Seven impenetrable particles of unequal masses

Point particles of masses 2, 2, 2, 3, 3, 4 and 6 keep that order in a hard box of length 1. H = −Σ(1/mᵢ)∂ᵢ², and ψ vanishes at every contact, so this is a billiard in a 7-simplex. Bound its ground energy E, in units of π².

Bounds are rounded outwards (lower ones down, upper ones up). Percentages come from the printed bounds.

Equal masses m are free fermions with E = 140/m, and adding mass lowers E, so 70/3 ≤ E ≤ 70.

Let s₀, …, s₇ be the gaps. Their product φ is positive, and its local energy Hφ/φ, whose minimum is a lower bound (Barta), is 1/(s₀s₁) + 1/(s₁s₂) + 1/(s₂s₃) + 2/(3s₃s₄) + 2/(3s₄s₅) + 1/(2s₅s₆) + 1/(3s₆s₇). Apply AM–GM with the weights (8, 5, 6, 5, 6, 4, 5)/39. The resulting monomial is least at s = (8, 13, 11, 11, 11, 10, 9, 5)/78, so π²E ≥ 8×39³/(5⁵·8⁸·9⁹·10¹⁵·11³³·12⁶·13¹³·15⁵·16¹²·18⁶·30⁵)^(1/39), or E ≥ 30.19.

Dropping the kinetic energy of every (k + 1)-th particle turns it into a wall that may stand anywhere. A block between walls costs e/length², and by Hölder the blocks together cost at least (Σ∛e)³. Unequal blocks are triangles and tetrahedra, certified by finite elements. Their e and all cube roots are rounded down.

k | frozen particles | blocks' masses and e | cost
1 | 1, 3, 5, 7 | (2) 1/2; (3) 1/3; (4) 1/4 | (0.793 + 0.693 + 0.629)³ ≥ 9.460
1 | 2, 4, 6 | (2) 1/2; (2) 1/2; (3) 1/3; (6) 1/6 | (0.793 + 0.793 + 0.693 + 0.550)³ ≥ 22.64
2 | 1, 4, 7 | (2, 2) 5/2; (3, 4) 1.450 | (1.357 + 1.131)³ ≥ 15.40
2 | 2, 5 | (2) 1/2; (2, 3) 2.062; (4, 6) 1.031 | (0.793 + 1.272 + 1.010)³ ≥ 29.07
2 | 3, 6 | (2, 2) 5/2; (3, 3) 5/3; (6) 1/6 | (1.357 + 1.185 + 0.550)³ ≥ 29.56
3 | 1, 5 | (2, 2, 3) 6.125; (4, 6) 1.031 | (1.829 + 1.010)³ ≥ 22.88
3 | 2, 6 | (2) 1/2; (2, 3, 3) 5.427; (6) 1/6 | (0.793 + 1.757 + 0.550)³ ≥ 29.79
3 | 3, 7 | (2, 2) 5/2; (3, 3, 4) 4.237 | (1.357 + 1.618)³ ≥ 26.33
3 | 4 | (2, 2, 2) 7; (3, 4, 6) 3.419 | (1.912 + 1.506)³ ≥ 39.93

Each particle moves in k of its k + 1 rows, so E ≥ 9.460 + 22.64 ≥ 32.10, E ≥ (15.40 + 29.07 + 29.56)/2 ≥ 37.01 and E ≥ (22.88 + 29.79 + 26.33 + 39.93)/3 ≥ 39.64. From above, try Πsᵃ, with a power a for each gap.

gap | adjacent Σ1/m | a | Σ(1/m)/(2a − 1) | mean s
s₀ | 1/2 | 5/4 | 1/3 | 3.5/31 = 0.113
s₁ | 1/2 + 1/2 = 1 | 7/4 | 2/5 | 4.5/31 = 0.145
s₂ | 1/2 + 1/2 = 1 | 7/4 | 2/5 | 4.5/31 = 0.145
s₃ | 1/2 + 1/3 = 5/6 | 3/2 | 5/12 | 4/31 = 0.129
s₄ | 1/3 + 1/3 = 2/3 | 3/2 | 1/3 | 4/31 = 0.129
s₅ | 1/3 + 1/4 = 7/12 | 3/2 | 7/24 | 4/31 = 0.129
s₆ | 1/4 + 1/6 = 5/12 | 5/4 | 5/18 | 3.5/31 = 0.113
s₇ | 1/6 | 1 | 1/6 | 3/31 = 0.097

With Σ(2a + 1) = 31 and the fourth column's sum, Dirichlet's integral gives π²E ≤ 30×29×(943/360)/4. A polynomial factor improves on it:

degree | terms | E ≤ | excess over 39.93 | time
0 | 1 | 57.73 | 45% | 4 ms
1 | 8 | 56.94 | 43% | 4 ms
2 | 36 | 53.20 | 33% | 5 ms
3 | 120 | 51.94 | 30% | 10 ms

So 39.93 ≤ E ≤ 51.94, where the lower bound is the cost of freezing particle 4, since each row is a bound by itself. The last trial state has the mean gaps (0.116, 0.149, 0.150, 0.140, 0.130, 0.123, 0.109, 0.083).